Ground-state bootstrap of a soft mode with two components

On the whole of ℝ², with ħ = 1, H = ½(p_x² + p_y²) + V and
  V = 0.5(x² + y²) + 0.1(x² + y²)².
Bound the ground energy E₀ on both sides.

Bounds, including derived ones, are rounded outwards (lower ones down, upper ones up). Widths and growth factors come from the printed numbers, and keep two significant digits.

Expanded, V = 0.1x⁴ + 0.2x²y² + 0.1y⁴ + 0.5x² + 0.5y². The ground state is invariant under y → −y, x → −x and (x, y) → (y, x). The partial derivatives of V are
  V_x = 0.4x³ + 0.4xy² + x
  V_y = 0.4x²y + 0.4y³ + y
Stationarity, ⟨[H, O]⟩ = 0, gives
  O = xp_x: ⟨p_x²⟩ = 0.4⟨x⁴⟩ + 0.4⟨x²y²⟩ + ⟨x²⟩
So E₀ = ⟨ε⟩, with ε = 0.3x⁴ + 0.6x²y² + 0.3y⁴ + x² + y².

Every state has ⟨O†O⟩ ≥ 0, and the ground state also has ⟨O†[H, O]⟩ ≥ 0, as O cannot lower its energy. For O = ∂_x + W, with a polynomial W, these are ⟨P⟩ ≥ 0 and ⟨N⟩ ≥ 0, where
  P = xV_x + W² − W_x, N = ½V_xx − 2WV_x + 0.5|∇W|², and likewise in the other variables.

From below:
  O = ∂_x + 1.2x: P₁ = 0.4x⁴ + 0.4x²y² + 2.44x² − 1.2
  O = ∂_y + 1.2y: P₂ = 0.4x²y² + 0.4y⁴ + 2.44y² − 1.2
  ε − 0.5P₁ − 0.5P₂ = 0.1x⁴ + 0.2x²y² + 0.1y⁴ − 0.22x² − 0.22y² + 1.2
This equals 1.076 + vᵀGv, where the positive pivots of G's Gaussian elimination show that it is a sum of squares:
  v = (x² + y², 1), G = [0.1, −0.11; −0.11, 0.124], pivots ≈ 0.10, 0.0030
Hence E₀ ≥ 1.076.

From above:
  O = ∂_x + 1.3x: N₃ = −1.04x⁴ − 1.04x²y² − 2x² + 0.2y² + 1.345
  O = ∂_y + 1.3y: N₄ = −1.04x²y² − 1.04y⁴ + 0.2x² − 2y² + 1.345
  −ε − 0.4N₃ − 0.4N₄ = 0.116x⁴ + 0.232x²y² + 0.116y⁴ − 0.28x² − 0.28y² − 1.076
This equals −1.25 + vᵀGv:
  v = (x² + y², 1), G = [0.116, −0.14; −0.14, 0.174], pivots ≈ 0.12, 0.0050
Hence E₀ ≤ 1.25.

From below:
  O = ∂_x + 1.1x + 0.11x³ + 0.11xy²: P₅ = 0.0121x⁶ + 0.0242x⁴y² + 0.0121x²y⁴ + 0.642x⁴ + 0.642x²y² + 1.88x² − 0.11y² − 1.1
  O = ∂_x + 1.1x + 0.11x³ + 0.11xy²: N₆ = −0.088x⁶ − 0.176x⁴y² − 0.088x²y⁴ − 1.04555x⁴ − 1.0395x²y² + 0.00605y⁴ − 1.237x² + 0.321y² + 1.105
  O = ∂_y + 1.1y + 0.11x²y + 0.11y³: P₇ = 0.0121x⁴y² + 0.0242x²y⁴ + 0.0121y⁶ + 0.642x²y² + 0.642y⁴ − 0.11x² + 1.88y² − 1.1
  O = ∂_y + 1.1y + 0.11x²y + 0.11y³: N₈ = −0.088x⁴y² − 0.176x²y⁴ − 0.088y⁶ + 0.00605x⁴ − 1.0395x²y² − 1.04555y⁴ + 0.321x² − 1.237y² + 1.105
  ε − 0.61P₅ − 0.087N₆ − 0.61P₇ − 0.087N₈ = 0.000275x⁶ + 0.000825x⁴y² + 0.000825x²y⁴ + 0.000275y⁶ − 0.0011835x⁴ − 0.002367x²y² − 0.0011835y⁴ − 0.000008x² − 0.000008y² + 1.14973
This equals 1.1457 + Σ vᵀGv:
  v = (y², x², 1), G = [0.0004165, 0.0003965, −0.001204; 0.0003965, 0.0004165, −0.001204; −0.001204, −0.001204, 0.00403], pivots ≈ 4.2×10⁻⁴, 3.9×10⁻⁵, 4.6×10⁻⁴
  v = (xy², x³, x), G = [0.000305, 0.0002575, −0.00079; 0.0002575, 0.000275, −0.0008; −0.00079, −0.0008, 0.0024], pivots ≈ 3.1×10⁻⁴, 5.8×10⁻⁵, 4.7×10⁻⁵
  v = (y³, x²y, y), G = [0.000275, 0.00026, −0.0008; 0.00026, 0.00031, −0.00079; −0.0008, −0.00079, 0.0024], pivots ≈ 2.8×10⁻⁴, 6.4×10⁻⁵, 5.5×10⁻⁵
Hence E₀ ≥ 1.1457.

Give weight 1 to x and y and weight 2 to each momentum. Both conditions, for all O up to a total weight, and stationarity, for products of two such O, form a semidefinite program in the moments. Its least and greatest ⟨H⟩ bound E₀, and its duals are checked exactly. The width between the bounds is relative to the zero-point energy, E₀ − min V ≈ 1.15.

constraints | free moments | lower | upper | width | seconds
⟨V⟩ with position moments only | 3 | 0 | none | — | 0.01
weight 2, without ⟨O†[H, O]⟩ ≥ 0 | 3 | 1.085 | none | — | 0.02
weight 2 (8 operators) | 3 | 1.085 | 1.238 | 0.13 | 0.04
weight 3 (16 operators) | 6 | 1.15003 | 1.1539 | 0.0034 | 0.07
weight 4 (30 operators) | 10 | 1.15018811 | 1.150206 | 1.6×10⁻⁵ | 0.1
weight 5 (50 operators) | 15 | 1.15018812 | 1.15018813 | 8.7×10⁻⁹ | 0.2

Trial states give E₀ ≤ 1.15080 (Hartree product) and E₀ ≤ 1.15018813 (44 oscillator states a variable). The bootstrap's upper bound passes the first at weight 4.

With constraints left out at weight 3, each bound's distance from the opposite end of the best interval, [1.15018812, 1.15018813], grows by the factor in brackets:

restriction | lower | upper
momenta appear in no product | 1.14923 (×6.1) | 1.238 (×24)
no O above weight 2 mixes variables | 1.1475 (×17) | 1.1585 (×2.2)
⟨O†O⟩ only without momenta | 0.589 (×3500) | 1.238 (×24)
⟨O†[H, O]⟩ ≥ 0 only to weight 2, stationarity kept | 1.085 (×410) | 1.238 (×24)
⟨O†O⟩ only to weight 2 | 1.085 (×410) | 1.238 (×24)

The same constraints bound other means. The further columns are uncertified.

mean of | certified at weight 3 | a loose optimum at weight 2, without ⟨O†[H, O]⟩ ≥ 0 | Hartree product state
x² | [0.3919, 0.3953] | 0.4311 | 0.39
x²y² | [0.147, 0.159] | 0.093 | 0.16
x⁴ | [0.448, 0.465] | 0.2788 | 0.45
p_x² | [0.6349, 0.6381] | 0.58 | 0.64

The loose optimum has ⟨x⁴⟩/⟨x²⟩² = 1.50, while the true ratio is in [2.86, 3.03]. O = x − 0.03x³ − 0.03xy² has zero mean, ⟨O[H, O]⟩ ≤ 0.4558 and ⟨O²⟩ ≥ 0.3559, so E₁ − E₀ ≤ 1.281 (diagonalization gives 1.264). The harmonic approximation min V + ½Σω, with min V ≈ 0 and ω ≈ 1, 1, gives 1, which is provably too low.